Ground-state bootstrap of two planar rotors with dipole-like coupling

The angles φⱼ have period 2π, and nⱼ = −i ∂/∂φⱼ has no cut-off. H = n₁² + n₂² + V, with
  V = 2 cos 2φ₁ − 6 cos(φ₁ + φ₂) − 2 cos(φ₁ − φ₂) + 2 cos 2φ₂ − 2 cos 3φ₁ − 2 cos 3φ₂.
Bound the ground energy E₀ on both sides.

Bounds are rounded outwards (lower ones down, upper ones up). Gaps and growth factors come from the printed numbers.

The ground state is invariant under (φ₁, φ₂) → (−φ₁, −φ₂) and (φ₁, φ₂) → (φ₂, φ₁). For an angle θ, write i[H, θ] = 2κm with [θ, m] = i, and V′ = i[m, V]. The stationarity of m sin tθ is the recursion 2κt⟨m cos tθ m⟩ = ⟨V′ sin tθ⟩ − ½κt³⟨cos tθ⟩. For instance, at t = 1:
  θ = 3φ₁: κ = 9, m = (1/3)n₁, V′ = (−4 sin 2φ₁ + 6 sin(φ₁ + φ₂) + 2 sin(φ₁ − φ₂) + 6 sin 3φ₁)/3
    ⟨m cos θ m⟩ = (6 − 4⟨cos φ₁⟩ − 27⟨cos 3φ₁⟩ + 2⟨cos(2φ₁ + φ₂)⟩ + 6⟨cos(2φ₁ − φ₂)⟩ + 4⟨cos 5φ₁⟩ − 6⟨cos(4φ₁ + φ₂)⟩ − 2⟨cos(4φ₁ − φ₂)⟩ − 6⟨cos 6φ₁⟩)/108
  θ = 2φ₁: κ = 4, m = 0.5n₁, V′ = −2 sin 2φ₁ + 3 sin(φ₁ + φ₂) + sin(φ₁ − φ₂) + 3 sin 3φ₁
    ⟨m cos θ m⟩ = (−2 + 3⟨cos φ₁⟩ − 4⟨cos 2φ₁⟩ + ⟨cos(φ₁ + φ₂)⟩ + 3⟨cos(φ₁ − φ₂)⟩ + 2⟨cos 4φ₁⟩ − 3⟨cos(3φ₁ + φ₂)⟩ − ⟨cos(3φ₁ − φ₂)⟩ − 3⟨cos 5φ₁⟩)/16
  θ = φ₁ + φ₂: κ = 2, m = 0.5n₁ + 0.5n₂, V′ = −2 sin 2φ₁ + 6 sin(φ₁ + φ₂) − 2 sin 2φ₂ + 3 sin 3φ₁ + 3 sin 3φ₂
    ⟨m cos θ m⟩ = 0.75 − 0.25⟨cos(φ₁ + φ₂)⟩ − 0.5⟨cos(φ₁ − φ₂)⟩ + 0.375⟨cos(2φ₁ − φ₂)⟩ + 0.375⟨cos(φ₁ − 2φ₂)⟩ + 0.25⟨cos(3φ₁ + φ₂)⟩ − 0.75⟨cos(2φ₁ + 2φ₂)⟩ + 0.25⟨cos(φ₁ + 3φ₂)⟩ − 0.375⟨cos(4φ₁ + φ₂)⟩ − 0.375⟨cos(φ₁ + 4φ₂)⟩

For a real periodic F, H is the local energy ε = (H exp F)/exp F plus a positive form in the operators ∂ⱼ − ∂ⱼF. Take
  F = −0.11 cos 2φ₁ + 0.73 cos(φ₁ + φ₂) − 0.12 cos(φ₁ − φ₂) − 0.11 cos 2φ₂ + 0.19 cos 3φ₁ + 0.19 cos 3φ₂
  ∂₁F = 0.22 sin 2φ₁ − 0.73 sin(φ₁ + φ₂) + 0.12 sin(φ₁ − φ₂) − 0.57 sin 3φ₁
  ∂₂F = −0.73 sin(φ₁ + φ₂) − 0.12 sin(φ₁ − φ₂) + 0.22 sin 2φ₂ − 0.57 sin 3φ₂
  ε = −0.9206 + 0.1254 cos φ₁ + 0.1254 cos φ₂ + 1.56 cos 2φ₁ − 4.5928 cos(φ₁ + φ₂) − 1.9188 cos(φ₁ − φ₂) + 1.56 cos 2φ₂ − 0.29 cos 3φ₁ + 0.0684 cos(2φ₁ + φ₂) − 0.4161 cos(2φ₁ − φ₂) + 0.0684 cos(φ₁ + 2φ₂) − 0.4161 cos(φ₁ − 2φ₂) − 0.29 cos 3φ₂ + 0.0242 cos 4φ₁ − 0.1606 cos(3φ₁ + φ₂) + 0.0264 cos(3φ₁ − φ₂) + 0.5329 cos(2φ₁ + 2φ₂) + 0.0144 cos(2φ₁ − 2φ₂) − 0.1606 cos(φ₁ + 3φ₂) + 0.0264 cos(φ₁ − 3φ₂) + 0.0242 cos 4φ₂ − 0.1254 cos 5φ₁ + 0.4161 cos(4φ₁ + φ₂) − 0.0684 cos(4φ₁ − φ₂) + 0.4161 cos(φ₁ + 4φ₂) − 0.0684 cos(φ₁ − 4φ₂) − 0.1254 cos 5φ₂ + 0.16245 cos 6φ₁ + 0.16245 cos 6φ₂
A sum of squares proves ε ≥ −6.2, so E₀ ≥ −6.2.

At level L, an operator O combines products of up to L of V's exponentials, and of up to L − 1 with one nⱼ. Every state has ⟨O†O⟩ ≥ 0, and the ground state is stationary and has ⟨O†[H, O]⟩ ≥ 0 too. The least and greatest ⟨H⟩ that they allow bound E₀, by exactly checked semidefinite duals. The gap is from the lower bound to the best trial energy, relative to the energy gained from V, −E₀ ≈ 4.91.

L | operators | lower, from ⟨O†O⟩ alone | lower | upper | gap | seconds
1 | 15 | −6.32 | −6.01 | none | 0.22 | 0.1
2 | 95 | −4.922 | −4.9146 | −2.30 | 8.8×10⁻⁴ | 3

Trial states give E₀ ≤ −4.72 (a product state) and E₀ ≤ −4.9103 (all |nⱼ| ≤ 15). With constraints left out at level 2:

restriction | lower | distance from the best trial energy grows by
⟨O†[H, O]⟩ ≥ 0 only at level 1, stationarity kept | −4.9198 | ×2.2
no product of two exponentials | −5.11 | ×46
no new operator uses 3φ₁ or 3φ₂ | −5.09 | ×42
no new operator uses 2φ₁ or 2φ₂ | −4.942 | ×7.4
no new operator uses φ₁ + φ₂ | −4.921 | ×2.5

The constraints bound other means too. The last two columns are uncertified.

mean of | certified at level 2, with ⟨H⟩ ≤ the trial energy | an optimum of ⟨O†O⟩ ≥ 0 at level 1 | product state
cos(φ₁ − φ₂) | [−0.504, −0.469] | −0.77 | −0.55
cos(φ₁ + φ₂) | [0.8400, 0.8477] | 0.85 | 0.83
cos 2φ₁ | [−0.436, −0.410] | −0.65 | −0.46
cos 3φ₁ | [0.371, 0.385] | 0.54 | 0.43
n₁² | [1.166, 1.222] | 1.02 | 1.34
n₁n₂ | [0.334, 0.361] | 0.30 | 0 within 10⁻⁴

The mean of −2 cos(φ₁ − φ₂) is provably positive, so that term is frustrated. The harmonic approximation min V + ½Σω, with min V ≈ −11.149 and ω ≈ 6.32, 8.31, gives −3.834, which is provably too high.